Two qubits with antisymmetric exchange, and one mode with bond coupling

With Pauli matrices X, Y, Z and an untruncated oscillator a, in units of a's quantum,
H = 1.5Z₁ + 3Z₂ + X₁Z₂ − Z₁X₂ + a†a + 0.4(X₁Z₂ − Z₁X₂)(a + a†).
Bound the ground energy E from below, by sums of squares and by constraints on the ground state's moments.

Bounds are rounded outwards (lower ones down, upper ones up). Gaps and percentages come from the printed numbers.

H is real. A Ritz state with up to 8 quanta gives E ≤ −5.15407732, which is S ≈ 0.189 below the uncoupled level at −4.965. Dropping the square A†A with A = 0.4(X₁Z₂ − Z₁X₂) + a leaves −0.32 + 1.5Z₁ + 3Z₂ + X₁Z₂ − Z₁X₂ + 0.32Y₁Y₂, so E ≥ −5.3539, a gap of 1.1 S.

Any other squares A†A may be dropped too, if what remains acts on the qubits alone. Letting A combine a, a† and qubit operators of the same symmetry gives −5.1553, closing 99% of that gap. Further terms in A, the best pair first, with the runners-up in brackets:
Z₁X₂a and Z₁X₂a†: −5.154097, 99.99% closed (in their place, the pair with Y₁Y₂a would reach about −5.154185 and that with X₁Z₂a −5.154382).

Pruned and rounded, such a certificate is H = R + Σ Qᵢⱼvᵢ†vⱼ, with Q positive semidefinite and given by its lower triangle:
v = (Z₁, X₁Z₂, iY₁Z₂, Z₁X₂, iZ₁Y₂, a, a†),
Q = [0.409; −0.145, 0.213; 0.388, −0.234, 0.428; 0.535, −0.35, 0.605, 0.864; −0.5, 0.302, −0.55, −0.781, 0.711; 0.117, 0.344, −0.12, −0.232, 0.155, 0.964; −0.117, 0.056, −0.12, −0.168, 0.155, 0, 0.036].
Expanding reproduces H's terms with oscillators, here up to adjoints:
X₁Z₂a: 0.344 + 0.056 = 0.4
Z₁X₂a: −0.232 − 0.168 = −0.4
a†a: 0.964 + 0.036 = 1
Z₁a: 0.117 − 0.117 = 0
iY₁Z₂a: 0.12 − 0.12 = 0
iZ₁Y₂a: −0.155 + 0.155 = 0
What remains is R = −2.661 + 1.032Z₁ − 1.07X₂ + 1.438Z₂ + 1.1X₁X₂ + 0.224X₁Z₂ + 0.7Y₁Y₂ − Z₁X₂, whose lowest eigenvalue gives E ≥ −5.166. This short version closes 94% of the first gap.

Allowing every A that is linear in the oscillator is the same as minimizing ⟨H⟩ over moments of degree 2 with all ⟨A†A⟩ ≥ 0, and gives −5.15407733. An eigenstate also has ⟨[H, O]⟩ = 0.
A ground state has ⟨O†[H, O]⟩ ≥ 0 as well, since O cannot lower its energy. One case limits the fourth moment:
O = a²: ⟨0.8(X₁Z₂a†²a − Z₁X₂a†²a) + 2a†²a²⟩ ≤ 0.

With O running over the products whose commutator fits the degree, and ⟨Oᵢ†[H, Oⱼ]⟩ a positive matrix, these constraints leave the bound at −5.15407733, a gap of 5.3e-8 S, both at degree 2 (51 moments, 50 ms) and at degree 4 (125 moments, 0.1 s). The solver's residuals are bounded with the ground state's ‖aᵏψ‖ ≤ 0.8ᵏ, which follows from taking those powers for O. Maximizing ⟨H⟩ under all the constraints gives E ≤ −5.1540773 with no trial state.

With ⟨H⟩ held below the Ritz bound, the squares and commutators of degree 4, with the limits on fourth moments, enclose these moments of the equal mixture of ground states:
moment | optimum with squares of degree 2 (uncertified) | proved
⟨Z₁⟩ | −0.752 | [−0.7519, −0.7518]
⟨Z₂⟩ | −0.911 | [−0.9110, −0.9109]
⟨X₁Z₂⟩ | −0.646 | [−0.6464, −0.6463]
⟨Z₁X₂⟩ | 0.400 | [0.3997, 0.3998]
⟨X₁Z₂a⟩ | −0.323 | [−0.3226, −0.3225]
⟨Z₁X₂a⟩ | 0.216 | [0.2161, 0.2162]
⟨a²⟩ | 0.215 | [0.2154, 0.2155]
⟨a†a⟩ | 0.184 | [0.1836, 0.1837]